Two atoms in a one-dimensional trap with a point barrier

Atoms A and B of masses 1 and 1 move on a continuous line, each in a harmonic trap with ħ = ω = 1, at whose centre sits a fixed point barrier C. Pairs repel by gδ(x − x′), with g(AB) = 1, g(AC) = 5 and g(BC) = 0.5. E is the lowest level of odd parity.

Bounds are rounded outwards (lower ones down, upper ones up). Gaps come from the printed numbers.

In mass-scaled coordinates this is a plane oscillator, where a pair of reduced mass μ makes a δ line of strength γ = g√μ: 1√(1/2) = 0.70711 for AB, 5√1 = 5.0000 for AC and 0.5√1 = 0.50000 for BC. Each ordering fills a wedge of angle φ, with cos²φ = (1/2) × 1/1² = 1/2 (45.00°) for BAC, cos²φ = (1/2) × 1/1² = 1/2 (45.00°) for ABC and φ = 90° for ACB. Free levels are 2, 2, 4, 4, 4, 4, 6, 6, …, and hard cores on all three pairs give 1 + 180°/90.00° in ACB, so 2 ≤ E ≤ 3.

In the free states with (1, 0) and (0, 1) quanta along and across AB, √π V = 0.70711 × [[1, 0], [0, 0]] + 5.0000 × [[1/2, 1/2], [1/2, 1/2]] + 0.50000 × [[1/2, −1/2], [−1/2, 1/2]] ≈ [[3.457, 2.250], [2.250, 2.750]], with eigenvalues 0.826 and 5.381, so first order estimates 2 + 0.826/√π = 2.466.

Weinstein weakens each line by letting it act on only n Hermite modes. With G their free resolvent, each negative eigenvalue of 1/γ + G(ε) is a level lifted above ε. Take ε = 2.35 and the mode x exp(−x²/2), which leaves 0.85 for the motion across. On one line G = Γ(−0.175)/2Γ(0.325) = −1.1813. Between lines whose directions differ by θ, √π G = Σⱼ C(2j, j) 4⁻ʲ cos²ʲ⁻¹θ (cos²θ − 2j sin²θ)/(2j + 2 − ε):
AB and AC, θ = 45.00°: √(1/2) × [−1/0.35 − (1/4)/1.65 − (9/32)/3.65 − (25/128)/5.65 − (245/2048)/7.65 + …], so the whole series gives G = −1.2564
AB and BC, θ = 45.00°: √(1/2) × [−1/0.35 − (1/4)/1.65 − (9/32)/3.65 − (25/128)/5.65 − (245/2048)/7.65 + …], so G = −1.2564
AC and BC, θ = 180° − 90.00°: G = 0 at a right angle.
On AB, AC and BC, 1/γ + G = [[1.4142 − 1.1813, −1.2564, −1.2564], [−1.2564, 0.2000 − 1.1813, 0], [−1.2564, 0, 2.0000 − 1.1813]], with eigenvalues −1.96, −0.017 and 2.04. Of two free levels under 2.35, none can stay, so E ≥ 2.35. At 2.4, [[0.441, −1.116, −1.116], [−1.116, −0.773, 0], [−1.116, 0, 1.027]] lifts one of two, too few.

Rayleigh–Ritz with polynomials in each wedge's polar coordinates gives upper bounds. Gaps are relative to the shift from 2, about 0.355.
n | trial functions | lower | upper | gap | time
1 | 6 | 2.353 | 2.389 | 10% | 0.12 s
2 | 18 | 2.3546 | 2.3562 | 0.45% | 0.13 s
4 | 60 | 2.354888 | 2.354942 | 0.015% | 0.15 s
8 | 126 | 2.3549242 | 2.3549333 | 0.0026% | 0.23 s
16 | 270 | 2.3549311 | 2.3549329 | 0.00051% | 0.41 s
32 | 432 | 2.35493249 | 2.35493282 | 9.3×10⁻⁵% | 0.84 s
So 2.35493249 ≤ E ≤ 2.35493282. Eight modes give 2.233 without AB (whose trial ⟨V⟩ is 0.060), 2.074 without AC (whose trial ⟨V⟩ is 0.015) and 2.122 without BC (whose trial ⟨V⟩ is 0.186).

The same methods enclose the other low levels of this symmetry.
level | free | bounds (lower at n = 8) | all cores hard
second | 2 | [3.077057, 3.077093] | 1 + 180°/45.00° ≈ 5.000 in BAC
third | 4 | [4.245766, 4.245769] | 1 + 180°/45.00° ≈ 5.000 in ABC
fourth | 4 | [4.322322, 4.322344] | 3 + 180°/90.00° ≈ 5.000 in ACB
fifth | 4 | [4.748567, 4.748571] | 1 + 360°/90.00° ≈ 5.000 in ACB
sixth | 4 | [5.01204, 5.01218] | 3 + 180°/45.00° ≈ 7.000 in BAC

Scaling all couplings:
g(AB), g(AC), g(BC) | lower at n = 16 | upper
0.1, 0.5, 0.05 | 2.0453305 | 2.0453306
0.5, 2.5, 0.25 | 2.2031256 | 2.2031261
2, 10, 1 | 2.5512604 | 2.5512653
10, 50, 5 | 2.8828931 | 2.8829010